Casimir bounds for a Heisenberg magnet on a square with a triangular roof

Site i has spin sᵢ and spin vector Sᵢ (ħ = 1). Enclose the lowest eigenvalue E₀ of
  (a) H = S₁·S₂ + 2S₁·S₄ + S₁·S₅ + 2S₂·S₃ + S₂·S₅ + 2S₃·S₄, with spin 3/2 on sites 1, 2 and 5; 1/2 on sites 3 and 4
  (b) H = S₁·S₂ + S₁·S₄ + S₁·S₅ + S₂·S₃ + S₂·S₅ + S₃·S₄, with all spins 5/2
  (c) H = 2S₁·S₂ + 3S₁·S₄ + 2S₁·S₅ + 3S₂·S₃ + 2S₂·S₅ + 3S₃·S₄, with all spins 1

(a) Giving each term its own lowest eigenvalue, E₀ ≥ −71/4. Larger blocks can do better, and the addition of angular momenta solves some of them.

If the spins of two groups of sites add up to p ≥ q, the scalar product of their spin vectors is at least −q(p + 1). Allowing stars (a site with some of its neighbours), write H as the sum of the left sides in
  S₂·S₃ ≥ −(1/2)·(5/2) = −5/4
  (1/2)S₁·(S₂ + S₄ + S₅) ≥ −(1/2)·(3/2)·(9/2) = −27/8
  (1/2)S₂·(S₁ + S₃ + S₅) ≥ −27/8
  (1/2)S₃·(S₂ + S₄) ≥ −(1/2)·(1/2)·3 = −3/4
  (3/2)S₄·(S₁ + S₃) ≥ −(3/2)·(1/2)·3 = −9/4
  (1/2)S₅·(S₁ + S₂) ≥ −(1/2)·(3/2)·4 = −3
The shared terms add up: 1 + 1/2 + 1/2 = 2 for S₂·S₃; 1/2 + 1/2 = 1 for S₁·S₂, S₁·S₅, S₂·S₅; 1/2 + 3/2 = 2 for S₁·S₄, S₃·S₄. So E₀ ≥ −14.

Over all pairs of a group with total spin S, Σ Sᵢ·Sⱼ = [S(S+1) − Σ sᵢ(sᵢ+1)]/2. Allowing fully connected groups, write H as the sum of the left sides in
  2S₂·S₃ ≥ −2·(1/2)·(5/2) = −5/2
  2S₄·(S₁ + S₃) ≥ −2·(1/2)·3 = −3
  S₁·S₂ + S₁·S₅ + S₂·S₅ ≥ (3/4 − 3·(15/4))/2 = −21/4
So E₀ ≥ −43/4 = −10.75. Allowing bipartite blocks (two groups with every bond between them) gains nothing.

For an upper bound, take the state with
  S₁ + S₃ (spin 2) and S₂ + S₄ (spin 2) coupled to spin 0, with scalar product −6
  S₅ᶻ = 3/2
In a group of sites at its largest spin p, Sᵢ acts as sᵢ/p times the group's spin, and an inner bond gives sᵢsⱼ. A bond between separate factors of the state gives ⟨Sᵢᶻ⟩⟨Sⱼᶻ⟩. This gives ⟨H⟩ = −27/8 + 2·(−9/8) + 2·(−9/8) + 2·(−3/8) = −69/8 = −8.625.

Hence −10.75 ≤ E₀ ≤ −8.625, a gap of 25% of the trial energy's depth below the spectrum's mean (at 0). Numerically (uncertified) E₀ ≈ −10.1277, so the upper bound has 71% of the slack.

(b) Term by term, E₀ ≥ −105/2.

Allowing stars, write H as the sum of the left sides in
  (1/2)S₁·(S₂ + S₄ + S₅) ≥ −(1/2)·(5/2)·(17/2) = −85/8
  (1/2)S₂·(S₁ + S₃ + S₅) ≥ −85/8
  (1/2)S₃·(S₂ + S₄) ≥ −(1/2)·(5/2)·6 = −15/2
  (1/2)S₄·(S₁ + S₃) ≥ −15/2
  (1/2)S₅·(S₁ + S₂) ≥ −15/2
Here 1/2 + 1/2 = 1 for S₁·S₂, S₁·S₄, S₁·S₅, S₂·S₃, S₂·S₅, S₃·S₄. So E₀ ≥ −175/4 = −43.75.

Allowing fully connected groups, write H as the sum of the left sides in
  S₂·S₃ ≥ −(5/2)·(7/2) = −35/4
  S₄·(S₁ + S₃) ≥ −(5/2)·6 = −15
  S₁·S₂ + S₁·S₅ + S₂·S₅ ≥ (3/4 − 3·(35/4))/2 = −51/4
So E₀ ≥ −73/2 = −36.5. Allowing bipartite blocks gains nothing.

For an upper bound, take the state with
  S₂ + S₄ (spin 5) and S₁ + S₃ (spin 5) coupled to spin 0, with scalar product −30
  S₅ᶻ = 5/2
This gives ⟨H⟩ = −15/2 − 15/2 − 15/2 − 15/2 = −30.

Hence −36.5 ≤ E₀ ≤ −30, a gap of 22% of the trial energy's depth below the spectrum's mean (at 0). Numerically E₀ ≈ −32.7570, so the lower bound has 58% of the slack.

(c) Term by term, E₀ ≥ −30.

Allowing stars, write H as the sum of the left sides in
  S₁·(S₄ + S₅) ≥ −1·3 = −3
  (1/2)S₁·(S₂ + S₄ + S₅) ≥ −(1/2)·1·4 = −2
  (3/2)S₂·(S₁ + S₃ + S₅) ≥ −(3/2)·1·4 = −6
  (3/2)S₃·(S₂ + S₄) ≥ −(3/2)·1·3 = −9/2
  (3/2)S₄·(S₁ + S₃) ≥ −9/2
  (1/2)S₅·(S₁ + S₂) ≥ −(1/2)·1·3 = −3/2
Here 1 + 1/2 + 3/2 = 3 for S₁·S₄; 1 + 1/2 + 1/2 = 2 for S₁·S₅; 1/2 + 3/2 = 2 for S₁·S₂; 3/2 + 3/2 = 3 for S₂·S₃, S₃·S₄; 3/2 + 1/2 = 2 for S₂·S₅. So E₀ ≥ −43/2 = −21.5.

Allowing fully connected groups, write H as the sum of the left sides in
  (3/2)S₁·(S₄ + S₅) ≥ −9/2
  (3/2)S₂·(S₁ + S₃ + S₅) ≥ −6
  (3/2)S₃·(S₂ + S₄) ≥ −9/2
  (3/2)S₄·(S₁ + S₃) ≥ −9/2
  (1/2)[S₁·S₂ + S₁·S₅ + S₂·S₅] ≥ (1/2)(0 − 3·2)/2 = −3/2
Here 3/2 + 3/2 = 3 for S₁·S₄, S₂·S₃, S₃·S₄; 3/2 + 1/2 = 2 for S₁·S₅, S₁·S₂, S₂·S₅. So E₀ ≥ −21. Allowing bipartite blocks gains nothing.

For an upper bound, take the state with
  S₂ + S₄ (spin 2) and S₁ + S₃ (spin 2) coupled to spin 0, with scalar product −6
  S₅ᶻ = 1
This gives ⟨H⟩ = 2·(−3/2) + 3·(−3/2) + 3·(−3/2) + 3·(−3/2) = −33/2 = −16.5.

Hence −21 ≤ E₀ ≤ −16.5, a gap of 27% of the trial energy's depth below the spectrum's mean (at 0). Numerically E₀ ≈ −17.3150, so the lower bound has 82% of the slack.